Order of two Bloch levels at Γ in a simple cubic lattice with space group P4̄3n

A particle in the infinite continuum has H = −∇² + V, with

V = 0.4 C₁ − 0.5 C₂ − 0.6 C₃
C₁ = cos 2x + cos 2y + cos 2z
C₂ = cos 2x cos y − cos 2x cos z + cyclic
C₃ = sin 2x sin y sin z + cyclic

Lengths are in units of a/2π and energies of (2πħ/a)²/2m, for a cube of side a. Reciprocal vectors G = (h, j, l) have integer entries, and |G|² = h² + j² + l².

At Bloch vector k = (0, 0, 0), sector A is even under (x, y, z) → (−z + π, −y + π, x + π), and odd under (−z + π, y + π, −x + π). Sector B is odd under (−y + π, −x + π, z + π), (x + π, z + π, y + π) and (x + π, −z + π, −y + π). Bound their lowest levels, E_A and E_B, and Δ = E_B − E_A. “+ cyclic” adds the two images, under x → y → z → x, of all the terms before it in its sum.

Bounds are rounded outwards (lower ones down, upper ones up). Percentages, and bounds on Δ for this V, come from the printed numbers.

Term by term V ≥ −(0.4×3 + 0.5×6 + 0.6×3) = −6, and subdividing the cell proves V ≥ v = −1.95.

Sector A has symmetrized waves of kinetic energy 1, 2, 3, …, of which 24 are needed.

function | kinetic energy t | mean square
f₁ = sin y | 1 | 1/2
f₂ = cos x sin y − sin y cos z | 2 | 1/2
f₃ = sin x cos y sin z | 3 | 1/8
f₄ = cos x sin y cos z | 3 | 1/8
f₅ = cos 2x sin y + sin y cos 2z | 5 | 1/2
f₆ = sin 2x sin z + sin x sin 2z | 5 | 1/2
f₇ = cos x sin 2y + sin 2y cos z | 5 | 1/2
f₈ = sin 2x cos y sin z − sin x cos y sin 2z | 6 | 1/4
f₉ = cos 2x sin y cos z − cos x sin y cos 2z | 6 | 1/4
f₁₀ = cos 2x sin 2y − sin 2y cos 2z | 8 | 1/2
f₁₁ = sin 2x cos 2y sin z + sin x cos 2y sin 2z | 9 | 1/4
f₁₂ = cos 2x sin 2y cos z + cos x sin 2y cos 2z | 9 | 1/4
f₁₃ = cos 2x sin y cos 2z | 9 | 1/8
f₁₄ = sin 3y | 9 | 1/2
f₁₅ = cos 3x sin y − sin y cos 3z | 10 | 1/2
f₁₆ = sin 3x sin z − sin x sin 3z | 10 | 1/2
f₁₇ = cos x sin 3y − sin 3y cos z | 10 | 1/2
f₁₈ = cos 3x sin y cos z + cos x sin y cos 3z | 11 | 1/4
f₁₉ = sin x cos 3y sin z | 11 | 1/8
f₂₀ = cos x sin 3y cos z | 11 | 1/8
f₂₁ = cos 3x sin 2y + sin 2y cos 3z | 13 | 1/2
f₂₂ = cos 2x sin 3y + sin 3y cos 2z | 13 | 1/2
f₂₃ = sin 3x cos 2y sin z − sin x cos 2y sin 3z | 14 | 1/4
f₂₄ = sin 2x cos 3y sin z − sin x cos 3y sin 2z | 14 | 1/4

C₁f₁ = −(1/2) f₁ + f₅ + (1/2) f₁₄
C₂f₁ = (1/2) f₂ − f₉ + (1/2) f₁₀ − (1/2) f₁₇
C₃f₁ = (1/2) f₃ + (1/2) f₆ − (1/2) f₁₁ − (1/2) f₁₉
Vf₁ = −0.2 f₁ − 0.25 f₂ − 0.3 f₃ + 0.4 f₅ − 0.3 f₆ + 0.5 f₉ − 0.25 f₁₀ + 0.3 f₁₁ + 0.2 f₁₄ + 0.25 f₁₇ + 0.3 f₁₉
C₁f₂ = −f₉ + (1/2) f₁₅ + (1/2) f₁₇
C₂f₂ = (1/2) f₁ − 2 f₄ + (3/4) f₅ + (1/4) f₇ − (1/2) f₁₂ + f₁₃ − (1/2) f₁₄ − (1/2) f₁₈ + f₂₀ + (1/4) f₂₁ − (1/4) f₂₂
C₃f₂ = (1/4) f₈ + (1/4) f₁₆ − (1/4) f₂₃ − (1/4) f₂₄
Vf₂ = −0.25 f₁ + f₄ − 0.375 f₅ − 0.125 f₇ − 0.15 f₈ − 0.4 f₉ + 0.25 f₁₂ − 0.5 f₁₃ + 0.25 f₁₄ + 0.2 f₁₅ − 0.15 f₁₆ + 0.2 f₁₇ + 0.25 f₁₈ − 0.5 f₂₀ − 0.125 f₂₁ + 0.125 f₂₂ + 0.15 f₂₃ + 0.15 f₂₄

So f₁ has energy θ = 1 − 0.2 = 0.8, and squared couplings (after normalization) w₂ = 0.25² = 0.0625, w₃ = 0.3²/4 = 0.0225, w₅ = 0.4² = 0.16, w₆ = 0.3² = 0.09, w₉ = 0.5²/2 = 0.125, w₁₀ = 0.25² = 0.0625, w₁₁ = 0.3²/2 = 0.045, w₁₄ = 0.2² = 0.04, w₁₇ = 0.25² = 0.0625 and w₁₉ = 0.3²/4 = 0.0225. Orthogonal to f₁ and f₂, H ≥ t + v ≥ 3 − 1.95 = 1.05. So E = 0.546 is a lower bound if the Schur complement of H − E on f₁ and f₂ is nonnegative. Each other function lowers that by at most the product of its couplings over t + v − E, which leaves 1/2 × [[a, b], [b, c]], with
a = 0.254 − 0.0225/0.504 − 0.25/2.504 − 0.125/3.504 − 0.0625/5.504 − 0.085/6.504 − 0.0625/7.504 − 0.0225/8.504 ≥ 0.0384
c = 1.454 − 0.25/0.504 − 0.15625/2.504 − 0.09125/3.504 − 0.15625/6.504 − 0.1025/7.504 − 0.09375/8.504 − 0.03125/10.504 − 0.0225/11.504 ≥ 0.8158
|b| = |−0.25 + 0.15/2.504 + 0.1/3.504 − 0.05/6.504 − 0.05/7.504| ≤ 0.176
As a > 0 and ac ≥ b², E_A ≥ 0.546. From above, f₁ + u f₂ has energy (0.8 − 0.5 u + 2 u²)/(1 + u²), and u = 0.2 gives E_A ≤ 0.750.

Sector B starts at t = 1, 3, 3, …, of which 15 are needed.

function | t | mean square
g₁ = cos x + cos y + cos z | 1 | 3/2
g₂ = sin x sin y sin z | 3 | 1/8
g₃ = cos 2x cos y + cos 2x cos z + cyclic | 5 | 3/2
g₄ = cos 3x + cos 3y + cos 3z | 9 | 3/2
g₅ = cos 2x cos 2y cos z + cyclic | 9 | 3/8
g₆ = sin 2x sin 2y sin z + cyclic | 9 | 3/8
g₇ = cos 3x cos y − cos 3x cos z + cyclic | 10 | 3/2
g₈ = sin 3x sin y sin z + cyclic | 11 | 3/8
g₉ = cos 3x cos 2y + cos 3x cos 2z + cyclic | 13 | 3/2
g₁₀ = cos 3x cos 2y cos z − cos 3x cos y cos 2z + cyclic | 14 | 3/4
g₁₁ = cos 4x cos y + cos 4x cos z + cyclic | 17 | 3/2
g₁₂ = sin 3x sin 2y sin 2z + cyclic | 17 | 3/8
g₁₃ = sin 3x sin 3y sin z + cyclic | 19 | 3/8
g₁₄ = cos 4x cos 2y − cos 4x cos 2z + cyclic | 20 | 3/2
g₁₅ = sin 4x sin 2y sin z + sin 4x sin y sin 2z + cyclic | 21 | 3/4

C₁g₁ = (1/2) g₁ + g₃ + (1/2) g₄
C₂g₁ = (1/2) g₇
C₃g₁ = (3/2) g₂ + g₆ + (1/2) g₈
Vg₁ = 0.2 g₁ − 0.9 g₂ + 0.4 g₃ + 0.2 g₄ − 0.6 g₆ − 0.25 g₇ − 0.3 g₈
C₁g₃ = g₁ + (1/2) g₃ + 2 g₅ + (1/2) g₉ + (1/2) g₁₁
C₂g₃ = −g₁₀ + (1/4) g₁₄
C₃g₃ = −(3/2) g₂ − (1/2) g₆ + (1/2) g₁₂ + (1/2) g₁₃ + (1/4) g₁₅
Vg₃ = 0.4 g₁ + 0.9 g₂ + 0.2 g₃ + 0.8 g₅ + 0.3 g₆ + 0.2 g₉ + 0.5 g₁₀ + 0.2 g₁₁ − 0.3 g₁₂ − 0.3 g₁₃ − 0.125 g₁₄ − 0.15 g₁₅

Here θ = 1 + 0.2 = 1.2, and w₂ = 0.9²/12 = 0.0675, w₃ = 0.4² = 0.16, w₄ = 0.2² = 0.04, w₆ = 0.6²/4 = 0.09, w₇ = 0.25² = 0.0625 and w₈ = 0.3²/4 = 0.0225. Keeping g₁ and g₃, with E = 0.794 below 3 − 1.95:
a = 0.406 − 0.0675/0.256 − 0.13/6.256 − 0.0625/7.256 − 0.0225/8.256 ≥ 0.1102
c = 4.406 − 0.0675/0.256 − 0.1825/6.256 − 0.04/10.256 − 0.125/11.256 − 0.0625/14.256 − 0.0225/16.256 − 0.015625/17.256 − 0.01125/18.256 ≥ 4.0908
|b| = |0.4 + 0.0675/0.256 + 0.045/6.256| ≤ 0.6709
As a > 0 and ac ≥ b², E_B ≥ 0.794. From above, g₁ + u g₃ has energy (1.2 + 0.8 u + 5.2 u²)/(1 + u²), and u = −0.099 gives E_B ≤ 1.161.

So far 0.044 ≤ Δ ≤ 0.615, which already puts A lower. Now let P project on a sector's n functions of least kinetic energy, listed above or not. Ritz's upper bound ignores the rest. Schur's lower bound keeps the couplings to them, but lowers V to −1.95 among them. Aronszajn's lowers W = V + 1.95 ≥ 0 to WP(PWP)⁻¹PW, and also bounds the second level, which Temple's inequality needs.

sector | n | Ritz (upper) | Schur | Aronszajn | Temple | (upper − best lower)/splitting | time
A | 1 | 0.80 | −0.05 | 0.00 | no bound | 186% | 4 ms
A | 4 | 0.74 | 0.58 | 0.60 | 0.13 | 33% | 5 ms
A | 9 | 0.672 | 0.627 | 0.629 | 0.398 | 10% | 5 ms
A | 22 | 0.63852 | 0.63782 | 0.63783 | 0.62988 | 0.16% | 6 ms
A | 54 | 0.637940 | 0.637905 | 0.637906 | 0.637218 | 0.0079% | 11 ms
A | 125 | 0.63790858 | 0.63790851 | 0.63790851 | 0.63790621 | 1.6×10⁻⁵% | 41 ms
B | 1 | 1.20 | 0.81 | 0.84 | no bound | 84% | 4 ms
B | 3 | 1.15 | 1.01 | 1.02 | 0.80 | 30% | 4 ms
B | 7 | 1.077 | 1.065 | 1.065 | 1.014 | 2.8% | 4 ms
B | 16 | 1.06801 | 1.06786 | 1.06786 | 1.06609 | 0.035% | 5 ms
B | 39 | 1.06787811 | 1.06787786 | 1.06787786 | 1.06787191 | 5.8×10⁻⁵% | 8 ms

Hence 0.42996928 ≤ Δ ≤ 0.42996960, and A is lower. Among all the levels at this k (uncertified), E_A is shared by bands 2 to 4 and E_B is band 7.

First-order perturbation theory gives Δ = 0.4. Second order gives 0.8 − 0.0625/1 − 0.0225/2 − 0.25/4 − 0.125/5 − 0.0625/7 − 0.085/8 − 0.0625/9 − 0.0225/10 ≈ 0.610 for A, which is provably too low, by about 6.5% of |Δ|. For B it gives 1.2 − 0.0675/2 − 0.16/4 − 0.13/8 − 0.0625/9 − 0.0225/10 ≈ 1.101, which is provably too high, by about 7.7% of |Δ|.

With λV in place of V, the two unrounded second-order sums predict Δ ≈ 0.4 λ + 0.0908 λ².

λ | predicted | certified Δ
−1 | −0.309 | [−0.239, −0.238]
0.25 | 0.106 | [0.104, 0.105]
0.5 | 0.223 | [0.215, 0.216]
1 | 0.491 | [0.429, 0.430]
2 | 1.16 | [0.663, 0.664]
4 | 3.05 | [0.516, 0.517]